# Onsager's bound, improved by the squares of the random-phase approximation: 2 electrons in 4 orbitals of [H₂Al···H···H]⁺ with H1 1.67 Å from Al and 1.17 Å from H5

The reacting complex [H₂Al···H···H]⁺, with H1 1.67 Å from Al and 1.17 Å from H5, in a straight line. We keep 2 electrons in 4 localized RHF/6-31G* orbitals, and freeze the other 14. Filled in the mean field: 1 = σ(Al–H1–H5). Empty: 2 = σ*(H1–H5), 3 = p(Al), 4 = σ*(H1–Al).

H = Σ h_pq E_pq + ½ Σ (pq|rs) (E_pq E_rs − δ_qr E_ps), where E_pq = a†_p↑ a_q↑ + a†_p↓ a_q↓. It is defined by these rounded integrals, in millihartree, with h_pq = h_qp and (pq|rs) = (qp|rs) = (rs|pq). Any others are zero.
h11 = −1394, h22 = −942, h33 = −620, h44 = −560, h12 = −65, h14 = −83, h24 = 123
(11|11) = 543, (11|22) = 520, (11|33) = 233, (11|44) = 322, (22|22) = 617, (22|33) = 195, (22|44) = 274, (33|33) = 312, (33|44) = 281, (44|44) = 322
(12|12) = 152, (13|13) = 7, (14|14) = 49, (23|23) = 1, (24|24) = 24, (34|34) = 20
(11|12) = 65, (11|14) = 83, (11|24) = 34, (22|12) = −46, (22|14) = 94, (22|24) = 6, (33|12) = 39, (33|14) = −22, (33|24) = 3, (44|12) = 67, (44|14) = 3, (44|24) = 18
(12|14) = 7, (12|24) = 50, (13|23) = 1, (13|34) = −9, (14|24) = 18, (23|34) = −1

Proved bounds are rounded outwards, the gaps between them come from the printed numbers, and a number after “at most” is rounded up. Means, estimates and other approximate numbers below are rounded one at a time, so a list of them can miss its exact total in the last digit, and one that shows as zero may just be small. The bounds and gains that are used to compare choices come from unrounded coefficients, so a proof with rounded ones can differ from them. Choices that are combined are tuned again together, so their gains do not simply add.

The aim is to bound the lowest energy E of 2 electrons from below, by writing H as nonnegative operators plus a one-electron operator. Write E12 for E_pq with p = 1 and q = 2, n1 = E11, T12 = E12 + E21 and |A|² = A†A.

## The repulsion as a sum of squares

Measure the densities from their mean-field values: δn1 = n1 − 2, δn2 = n2, δn3 = n3 and δn4 = n4. Let X_pq be δn_p for p = q and T_pq for p < q, and W = ½ Σ (pq|rs) X_pq X_rs, summed over p ≤ q and r ≤ s. Then H − W = Σ h_pq E_pq + J − S. Here J is the mean field's Hartree potential less its Hartree energy, and S = ½ Σ (pr|rq) E_pq is the self-interaction:
J = −1086 + 1086 n1 + 1040 n2 + 466 n3 + 644 n4 + 130 T12 + 166 T14 + 68 T24
S = 375.5 n1 + 397 n2 + 170 n3 + 207.5 n4 + 19 T12 + 63.5 T14 + 15 T24

Completing the square in each X in turn (a Cholesky factorization) writes W as a sum of squares of Hermitian operators, whose weights are all positive: δn1 272, δn2 60, δn3 103, δn4 16, T12 22, T13 3.5, T14 8.8, T23 0.43, T24 0.61, T34 4.2. Dropping W, as Onsager did, leaves
H ≥ −1086 − 683.5 n1 − 299 n2 − 324 n3 − 123.5 n4 + 46 T12 + 19.5 T14 + 176 T24
A one-electron operator is least when the lowest eigenvectors of its matrix are filled with two electrons each. Its eigenvalues, rounded down, are −689, −405, −324 and −12.2, so E ≥ −1086 − 2·689 = −2464. Here and below, weights and slacks are shown rounded, but the weights' signs and the bounds on the eigenvalues were checked in exact arithmetic.

## A trial state

H is small enough to diagonalize numerically, so we use the ground state and its energy to choose a short trial state, allowing up to seven configurations and 26 determinants in all. For an upper bound, mix these configurations, where |↑↓00⟩ means a†_1↑ a†_2↓ acting on the vacuum, and so on:
φ1 = |2000⟩
φ2 = |0200⟩
φ3 = |0002⟩
φ4 = |↑↓00⟩ − |↓↑00⟩
φ5 = |0↑0↓⟩ − |0↓0↑⟩
The determinant |2000⟩ has the energy −2·1394 + 543 = −2245. By the Slater–Condon rules, the lower triangle of ⟨φi|H + 2245|φj⟩ is
φ1: 0
φ2: 152, 978
φ3: 49, 24, 1447
φ4: 0, −222, 36, 1162
φ5: 14, 258, 282, 122, 2082
Take ψ = 100 φ1 − 16 φ2 − 3 φ3 − 3 φ4 + 2 φ5. Then ⟨ψ|H + 2245|ψ⟩ = −267743 and ⟨ψ|ψ⟩ = 10291, so E ≤ −2245 − 267743/10291 ≤ −2271.0.

## Where the slack is

Dropping W treats every X as if it could stay at zero. But in |2000⟩ a transition density T_ia, from an orbital i to an emptier orbital a, has ⟨T_ia²⟩ = n_i − n_a, so the loss should be near ½ Σ (n_i − n_a)(ia|ia) = 152 + 7 + 49 = 208. The bounds are in fact about 193.0 apart, of which ⟨W⟩ in ψ is 167.6, and 25.4 is the one-electron operator's mean in ψ above its minimum.

## Squares that nearly vanish on the ground state

The de-excitation E_ia gives zero on the mean-field state, so a square built around it wastes little. With a little T_ia added, w E_ia + c T_ia = (w + c) E_ia + c E_ai has the form of an annihilation operator of the random-phase approximation. For any C = Σ c_pq X_pq and w > 0,
|w E_ia + C|²/w = w E_ai E_ia + ½ (T_ia C + C T_ia) + C²/w + ½ [E_ai − E_ia, C].
The two middle terms come out of W. The commutator is a one-electron operator, by [E_pq, E_rs] = δ_qr E_ps − δ_ps E_rq. The first term has to be paid for by the gap between the two orbitals' levels, which are the coefficients of n_i and n_a in the bound on H above. The operator E_ai E_ia is at most 2, and vanishes if a is empty or i is full, so for any split w = u + v with u, v ≥ 0,
2u (2 − n_i) + 2v n_a − w E_ai E_ia ≥ 0.
Subtracting this from H raises level i by 2u and lowers level a by 2v. For an estimate take C = c T_ia alone. It uses up the term ½ K T_ia² of W, where K = (ia|ia), when c + c²/w = K/2, and its commutator c (n_a − n_i) then gains c for each electron that i has more than a. The levels meet when 2w + 2c reaches their gap Δ, which gives c = KΔ/(2K + 2Δ).

| excitation i → a | K | Δ | c | w | estimated gain |
| --- | --- | --- | --- | --- | --- |
| 1 → 2 | 152 | 384.5 | 54.5 | 138 | 109 |
| 1 → 3 | 7 | 359.5 | 3.4 | 176 | 7 |
| 1 → 4 | 49 | 560 | 22.53 | 257 | 45 |

Excitations that share an orbital have to share its distance from the Fermi level, so begin with the best set that share none, leaving out any that gains under a tenth as much as the largest. That is 1 → 2 alone, for an estimated gain of 109. Once T_ia² is used up, W can stay positive only if its other terms with T_ia go too. So each further X_pq enters C with about (ia|pq)/(1 + 2c/w), less whatever any other squares already take of that coupling. Since all the levels have to fit around one Fermi level, we take w and its split into u and v from a numerical optimization of every coefficient, and then tune them to suit this rule for C.

For 1 → 2 take u = 0 and v = 100:
200 n2 − 100 E21E12 ≥ 0
|100 E12 + C12|²/100 ≥ 0, with C12 = 50.4 T12 + 32 δn1 − 23 δn2 + 19 δn3 + 33 δn4 + 3 T14 + 25 T24
½ [E21 − E12, C12] = −50.4 n1 + 50.4 n2 + 27.5 T12 − 12.5 T14 + 1.5 T24

Subtract all these nonnegative operators from H. An exact Cholesky factorization confirms that what remains of W is still a sum of squares. Its terms in the T_ia² are roughly
0.20 T12² + 3.5 T13² + 24 T14²
Dropping it leaves
H ≥ −1086 − 633.1 n1 − 549.4 n2 − 324 n3 − 123.5 n4 + 18.5 T12 + 32 T14 + 174.5 T24
Its eigenvalues, rounded down, are −637.2, −610.1, −324 and −58.9, so E ≥ −1086 − 2·637.2 = −2360.4.

The lower bound is at most 89.4 below the upper bound. Evaluating each nonnegative part in ψ shows where that slack lies.

| part | slack |
| --- | --- |
| the bound on E21E12 | 5.1 |
| the square for 1 → 2 | 19.6 |
| what remains of W | 55.3 |
| the one-electron part | 9.4 |

## What to add next

- A square for another excitation takes its exchange integral out of W, but competes for the same gaps.
- The bound on E_ai E_ia is loose when both electrons have moved from i to a. Squares of pair operators can put that slack to use. A plain square leaves a loss of K − 2c = K²/(K + Δ), which is roughly twice the pair's true correlation energy, so they should win back about half of that.
- Any sum q of the δn is an integer, so q(q + 1) ≥ 0 and q(q − 1) ≥ 0. Subtracting a multiple of the first spends some of W to lower those orbitals' levels, and of the second to raise them, which can leave more room for u and v.
- A leftover term in T_ia lets the one-electron part mix i and a without paying any repulsion. Centring the squares on another density adds that density's potential, which can cancel the term.

With every coefficient optimized numerically, the inequalities used so far would give about −2357.7. The table has a selection of candidates. The last column is how much each candidate would add to that, optimized in the same way (computed, not proved).

| candidate | evidence | gain |
| --- | --- | --- |
| a square for 1 → 3 | what remains of W's T13² term is 7 in ψ, and level 3 is now 309 above level 1 | 5.2 |
| a square for 1 → 4 | what remains of W's T14² term is 45 in ψ, and level 4 is now 510 above level 1 | 19.8 |
| pair squares for 1 → 2 | ½ K²/(K + Δ) ≈ 21.5 | 18.0 |
| a downward shift of levels 1 and 2 | now at −633 and −549 | 0.1 |
| an upward shift of levels 1 and 2 | now at −633 and −549 | 0.0 |
| new centres | T12 has the coefficient 19, and level 2 is now 84 above level 1 | 6.3 |

Go through the best candidates in order of gain, keeping each that still adds enough to those already kept, up to three now and two more in a second and last round. What counts as enough is set afresh in each round, from its best gain and the distance to the upper bound. Take a square for 1 → 4, pair squares for 1 → 2 and new centres, for a bound of about −2300.6.

After that the others would add: a square for 1 → 3, 6.4; a downward shift of levels 1 and 2, 2.2; an upward shift of levels 1 and 2, 0.0.

Take a square for 1 → 3 as well, for a bound of about −2294.2.

## The improved proof

Start again from Onsager's form of H, with new weights and with operators D in place of the C. The weights are found as before, and the D follow the same rule as the C. With that rule and the rounding, the proof can fall short of the optimized bound.

With the pair operator P_p = a_p↓ a_p↑, the bound on E_ai E_ia still holds after subtracting 2u |P_i†|² + 2v |P_a|². Put in their place 2u |P_i† + t P_a†|² + 2v |P_a + t P_i|², which nearly vanish if −t is near the amplitude for moving the pair from i to a. Since 2 (P_a†P_i + P_i†P_a) = T_ia² − 2 E_ai E_ia + n_a − n_i, 2|P_i|² ≤ n_i and 2|P_a†|² ≤ 2 − n_a, that gives
2u (2 − n_i) + 2v n_a + ½ s (T_ia² + n_a − n_i) + u t² (2 − n_a) + v t² n_i − w E_ai E_ia ≥ 0,
where s = 2 (u + v) t and w = u + v + s. We round u t² and v t² up.

For 1 → 2 take u = 0, v = 83 and s = 42, so that t ≈ 0.25:
−15.6 n1 + 187 n2 + 21 T12² − 125 E21E12 ≥ 0
|125 E12 + D12|²/125 ≥ 0, with D12 = 41.2 T12 + 38 δn1 − 29 δn2 + 24 δn3 + 40 δn4 + 2.7 T14 + 30 T24
½ [E21 − E12, D12] = −41.2 n1 + 41.2 n2 + 33.5 T12 − 15 T14 + 1.35 T24

For 1 → 4 take u = 0 and v = 83:
166 n4 − 83 E41E14 ≥ 0
|83 E14 + D14|²/83 ≥ 0, with D14 = 19.7 T14 + 55 δn1 + 65 δn2 − 16 δn3 + δn4 + 1.8 T12 + 11 T24
½ [E41 − E14, D14] = −19.7 n1 + 19.7 n4 − 5.5 T12 + 27 T14 + 0.9 T24

For 1 → 3 take u = 0 and v = 143:
286 n3 − 143 E31E13 ≥ 0
|143 E13 + D13|²/143 ≥ 0, with D13 = 3.4 T13 + T23 − 9 T34
½ [E31 − E13, D13] = −3.4 n1 + 3.4 n3 − 0.5 T12 + 4.5 T14

To recentre, replace each X by X − x in the D and in what remains of W, and each E_ia in its square by E_ia − x_ia/2. These squares stay nonnegative, and the commutators don't change. The x are tuned numerically along with the weights, and x_ia tends to have the opposite sign to the leftover coefficient of T_ia:
−0.16 for δn1, 0.12 for δn2, 0.04 for δn4, −0.12 for T24
The old squares minus the new ones is linear in the X, and joins the one-electron part. It is Σ (pq|rs) x_pq (X_rs − ½ x_rs) + ½ Σ (w − 2s) x_ia (T_ia − ½ x_ia). That comes to
29.7864 − 15.68 n1 + 1.08 n2 − 3 n3 − 7.92 n4 − 19.24 T12 − 4.04 T14 − 6.88 T24

Subtract all these nonnegative operators from H. An exact Cholesky factorization confirms that what remains of W is still a sum of squares. Its terms in the T_ia² are roughly
0.18 T12² + 0.019 T13² + 0.066 T14²
Dropping it leaves
H ≥ −1056.2136 − 619.28 n1 − 526.12 n2 − 616.4 n3 − 317.12 n4 − 0.74 T12 − 1.04 T14 + 166.87 T24
Its eigenvalues, rounded down, are −619.4, −618.5, −616.4 and −224.8, so E ≥ −1056.2136 − 2·619.4 = −2295.0136.

The lower bound is at most 24.1 below the upper bound. Evaluating each nonnegative part in ψ shows where that slack lies.

| part | slack |
| --- | --- |
| the bound on E21E12 | 1.6 |
| the square for 1 → 2 | 7.9 |
| the bound on E41E14 | 0.2 |
| the square for 1 → 4 | 7.1 |
| the bound on E31E13 | 0.0 |
| the square for 1 → 3 | 0.2 |
| what remains of W | 3.5 |
| the one-electron part | 3.5 |
| rounding of the total and of the rows above | 0.1 |

## Result

So, rounding outwards, −2295.1 ≤ E ≤ −2271.0 is proved for this Hamiltonian. The window is 24.1 millihartree wide, against the 26 by which the upper bound lies below the mean-field determinant. Diagonalizing in floating point gives E ≈ −2271.4, which isn't part of the proof.

# The same method for one Ar–Ar σ bond and four lone pairs of Ar₂²⁺ at 1.76 Å

Ar₂²⁺, with its nuclei 1.76 Å apart along z. We keep 10 electrons in 6 localized RHF/cc-pVDZ orbitals, and freeze the other 24. Filled in the mean field: 1 = σ(Ar1–Ar2), 2 = px(Ar1), 3 = py(Ar1), 4 = px(Ar2), 5 = py(Ar2). Empty: 6 = σ*(Ar1–Ar2). The exchange integrals (pq|pq) listed below are rounded up, to keep the repulsion positive.

H = Σ h_pq E_pq + ½ Σ (pq|rs) (E_pq E_rs − δ_qr E_ps), where E_pq = a†_p↑ a_q↑ + a†_p↓ a_q↓. It is defined by these rounded integrals, in units of 10 millihartree, with h_pq = h_qp and (pq|rs) = (qp|rs) = (rs|pq). Any others are zero.
h11 = −603, h22 = −506, h33 = −506, h44 = −506, h55 = −506, h66 = −498, h24 = −11, h35 = −11
(11|11) = 66, (11|22) = 47, (11|33) = 47, (11|44) = 47, (11|55) = 47, (11|66) = 54, (22|22) = 63, (22|33) = 56, (22|44) = 28, (22|55) = 28, (22|66) = 44, (33|33) = 63, (33|44) = 28, (33|55) = 28, (33|66) = 44, (44|44) = 63, (44|55) = 56, (44|66) = 44, (55|55) = 63, (55|66) = 44, (66|66) = 50
(12|12) = 3, (13|13) = 3, (14|14) = 3, (15|15) = 3, (16|16) = 14, (23|23) = 4, (24|24) = 1, (26|26) = 3, (35|35) = 1, (36|36) = 3, (45|45) = 4, (46|46) = 3, (56|56) = 3
(11|24) = 1, (11|35) = 1, (22|16) = 12, (33|16) = 12, (44|16) = −12, (55|16) = −12
(12|14) = 1, (12|26) = 2, (13|15) = 1, (13|36) = 2, (14|46) = −2, (15|56) = −2

The aim is to bound the lowest energy E of 10 electrons from below, by writing H as nonnegative operators plus a one-electron operator.

## The repulsion as a sum of squares

Measure the densities from their mean-field values: δn1 = n1 − 2, δn2 = n2 − 2, δn3 = n3 − 2, δn4 = n4 − 2, δn5 = n5 − 2 and δn6 = n6. Then H − W = Σ h_pq E_pq + J − S.
J = −2284 + 508 n1 + 444 n2 + 444 n3 + 444 n4 + 444 n5 + 460 n6 + 2 T24 + 2 T35
S = 46 n1 + 37 n2 + 37 n3 + 37 n4 + 37 n5 + 38 n6 + 0.5 T24 + 0.5 T35

Completing the square in each X in turn (a Cholesky factorization) writes W as a sum of squares of Hermitian operators, whose weights are all positive: δn1 33, δn2 15, δn3 6.2, δn4 14, δn5 6.1, δn6 1.4, T12 1.5, T13 1.5, T14 1.3, T15 1.3, T16 2.4, T23 2.0, T24 0.43, T26 0.75, T35 0.42, T36 0.75, T45 2.0, T46 0.67, T56 0.67. Dropping W, as Onsager did, leaves
H ≥ −2284 − 141 n1 − 99 n2 − 99 n3 − 99 n4 − 99 n5 − 76 n6 − 9.5 T24 − 9.5 T35
Its eigenvalues, rounded down, are −141, −108.5, −108.5, −89.5, −89.5 and −76, so E ≥ −2284 − 2·141 − 2·108.5 − 2·108.5 − 2·89.5 − 2·89.5 = −3358.

## A trial state

H is small enough to diagonalize numerically, so we use the ground state and its energy to choose a short trial state, allowing up to seven configurations and 26 determinants in all. For an upper bound, mix these configurations, where |222220⟩ means a†_1↑ a†_1↓ a†_2↑ a†_2↓ a†_3↑ a†_3↓ a†_4↑ a†_4↓ a†_5↑ a†_5↓ acting on the vacuum, and so on:
φ1 = |222220⟩
φ2 = |022222⟩
φ3 = |222202⟩ + |222022⟩ + |220222⟩ + |202222⟩
The determinant |222220⟩ has the energy −2·603 − 2·506 − 2·506 − 2·506 − 2·506 + 66 + 63 + 63 + 63 + 63 + 4·47 + 4·47 + 4·47 + 4·47 + 4·56 + 4·28 + 4·28 + 4·28 + 4·28 + 4·56 − 2·3 − 2·3 − 2·3 − 2·3 − 2·4 − 2·1 − 2·1 − 2·4 = −3332. By the Slater–Condon rules, the lower triangle of ⟨φi|H + 3332|φj⟩ is
φ1: 0
φ2: 14, 146
φ3: 12, 12, 344
Take ψ = 100 φ1 − 9 φ2 − 3 φ3. Then ⟨ψ|H + 3332|ψ⟩ = −16830 and ⟨ψ|ψ⟩ = 10117, so E ≤ −3332 − 16830/10117 ≤ −3333.66.

## Where the slack is

Dropping W treats every X as if it could stay at zero. But in |222220⟩ a transition density T_ia, from an orbital i to an emptier orbital a, has ⟨T_ia²⟩ = n_i − n_a, so the loss should be near ½ Σ (n_i − n_a)(ia|ia) = 14 + 3 + 3 + 3 + 3 = 26. The bounds are in fact about 24.34 apart, of which ⟨W⟩ in ψ is 23.13, and 1.20 is the one-electron operator's mean in ψ above its minimum. Rounding accounts for the remaining 0.01.

## Squares that nearly vanish on the ground state

| excitation i → a | K | Δ | c | w | estimated gain |
| --- | --- | --- | --- | --- | --- |
| 1 → 6 | 14 | 65 | 5.76 | 26.7 | 11.5 |
| 2 → 6 | 3 | 23 | 1.33 | 10.2 | 2.7 |
| 3 → 6 | 3 | 23 | 1.33 | 10.2 | 2.7 |
| 4 → 6 | 3 | 23 | 1.33 | 10.2 | 2.7 |
| 5 → 6 | 3 | 23 | 1.33 | 10.2 | 2.7 |

Excitations that share an orbital have to share its distance from the Fermi level, so begin with the best set that share none, leaving out any that gains under a tenth as much as the largest. That is 1 → 6 alone, for an estimated gain of 11.5. Once T_ia² is used up, W can stay positive only if its other terms with T_ia go too. So each further X_pq enters C with about (ia|pq)/(1 + 2c/w), less whatever any other squares already take of that coupling.

For 1 → 6 take u = 24 and v = 2.7:
96 − 48 n1 + 5.4 n6 − 26.7 E61E16 ≥ 0
|26.7 E16 + C16|²/26.7 ≥ 0, with C16 = 5.75 T16 + 8.4 δn2 + 8.4 δn3 − 8.4 δn4 − 8.4 δn5
½ [E61 − E16, C16] = −5.75 n1 + 5.75 n6

Subtract all these nonnegative operators from H. An exact Cholesky factorization confirms that what remains of W is still a sum of squares. Its terms in the T_ia² are roughly
0.012 T16² + 1.5 T26² + 1.5 T36² + 1.5 T46² + 1.5 T56²
Dropping it leaves
H ≥ −2380 − 87.25 n1 − 99 n2 − 99 n3 − 99 n4 − 99 n5 − 87.15 n6 − 9.5 T24 − 9.5 T35
Its eigenvalues, rounded down, are −108.5, −108.5, −89.5, −89.5, −87.25 and −87.15, so E ≥ −2380 − 2·108.5 − 2·108.5 − 2·89.5 − 2·89.5 − 2·87.25 = −3346.5.

The lower bound is at most 12.84 below the upper bound.

| part | slack |
| --- | --- |
| the bound on E61E16 | 0.47 |
| the square for 1 → 6 | 0.63 |
| what remains of W | 11.65 |
| the one-electron part | 0.09 |

## What to add next

With every coefficient optimized numerically, the inequalities used so far would give about −3346.48. The table has a selection of candidates. The last column is how much each candidate would add to that, optimized in the same way (computed, not proved).

| candidate | evidence | gain |
| --- | --- | --- |
| a square for 2 → 6 | what remains of W's T26² term is 2.8 in ψ, and level 6 is now 11.9 above level 2 | 2.13 |
| a square for 3 → 6 | what remains of W's T36² term is 2.8 in ψ, and level 6 is now 11.9 above level 3 | 2.13 |
| a square for 4 → 6 | what remains of W's T46² term is 2.8 in ψ, and level 6 is now 11.9 above level 4 | 2.13 |
| a square for 5 → 6 | what remains of W's T56² term is 2.8 in ψ, and level 6 is now 11.9 above level 5 | 2.13 |
| pair squares for 1 → 6 | ½ K²/(K + Δ) ≈ 1.24 | 0.99 |
| a downward shift of levels 1 and 6 | now at −87.3 and −87.2 | 0.00 |
| an upward shift of levels 1 and 6 | now at −87.3 and −87.2 | 0.00 |
| new centres | T16 has the coefficient 0.0, and level 6 is now 0.1 above level 1 | 0.00 |

Take a square for 2 → 6, a square for 3 → 6 and a square for 4 → 6, for a bound of about −3340.53.

After that the others would add: a square for 5 → 6, 1.42; pair squares for 1 → 6, 0.88; a downward shift of levels 1 and 6, 0.00; an upward shift of levels 1 and 6, 0.60; new centres, 0.32.

Take a square for 5 → 6 and pair squares for 1 → 6 as well, for a bound of about −3338.33.

## The improved proof

Start again from Onsager's form of H, with new weights and with operators D in place of the C.

For 1 → 6 take u = 24, v = 0 and s = 5.5, so that t ≈ 0.11:
96.64 − 50.75 n1 + 2.43 n6 + 2.75 T16² − 29.5 E61E16 ≥ 0
|29.5 E16 + D16|²/29.5 ≥ 0, with D16 = 3.76 T16 + 9.6 δn2 + 9.6 δn3 − 9.6 δn4 − 9.6 δn5
½ [E61 − E16, D16] = −3.76 n1 + 3.76 n6

For 2 → 6 take u = 1.4 and v = 0:
5.6 − 2.8 n2 − 1.4 E62E26 ≥ 0
|1.4 E26 + D26|²/1.4 ≥ 0, with D26 = 0.9 T26 + 0.9 T12
½ [E62 − E26, D26] = −0.9 n2 + 0.9 n6 + 0.45 T16

For 3 → 6 take u = 1.4 and v = 0:
5.6 − 2.8 n3 − 1.4 E63E36 ≥ 0
|1.4 E36 + D36|²/1.4 ≥ 0, with D36 = 0.9 T36 + 0.9 T13
½ [E63 − E36, D36] = −0.9 n3 + 0.9 n6 + 0.45 T16

For 4 → 6 take u = 1.4 and v = 0:
5.6 − 2.8 n4 − 1.4 E64E46 ≥ 0
|1.4 E46 + D46|²/1.4 ≥ 0, with D46 = 0.9 T46 − 0.9 T14
½ [E64 − E46, D46] = −0.9 n4 + 0.9 n6 − 0.45 T16

For 5 → 6 take u = 1.4 and v = 0:
5.6 − 2.8 n5 − 1.4 E65E56 ≥ 0
|1.4 E56 + D56|²/1.4 ≥ 0, with D56 = 0.9 T56 − 0.9 T15
½ [E65 − E56, D56] = −0.9 n5 + 0.9 n6 − 0.45 T16

Subtract all these nonnegative operators from H. An exact Cholesky factorization confirms that what remains of W is still a sum of squares. Its terms in the T_ia² are roughly
0.011 T16² + 0.021 T26² + 0.021 T36² + 0.021 T46² + 0.021 T56²
Dropping it leaves
H ≥ −2403.04 − 86.49 n1 − 95.3 n2 − 95.3 n3 − 95.3 n4 − 95.3 n5 − 85.79 n6 − 9.5 T24 − 9.5 T35
Its eigenvalues, rounded down, are −104.8, −104.8, −86.49, −85.8, −85.8 and −85.79, so E ≥ −2403.04 − 2·104.8 − 2·104.8 − 2·86.49 − 2·85.8 − 2·85.8 = −3338.42.

The lower bound is at most 4.76 below the upper bound.

| part | slack |
| --- | --- |
| the bound on E61E16 | 0.04 |
| the square for 1 → 6 | 0.08 |
| the bound on E62E26 | 0.00 |
| the square for 2 → 6 | 0.99 |
| the bound on E63E36 | 0.00 |
| the square for 3 → 6 | 0.99 |
| the bound on E64E46 | 0.00 |
| the square for 4 → 6 | 0.99 |
| the bound on E65E56 | 0.00 |
| the square for 5 → 6 | 0.99 |
| what remains of W | 0.58 |
| the one-electron part | 0.08 |
| rounding of the total and of the rows above | 0.02 |

## Result

So −3338.42 ≤ E ≤ −3333.66 is proved for this Hamiltonian. The window is 4.76 wide (about 48 millihartree), against the 1.66 by which the upper bound lies below the mean-field determinant. Diagonalizing in floating point gives E ≈ −3333.71, which isn't part of the proof.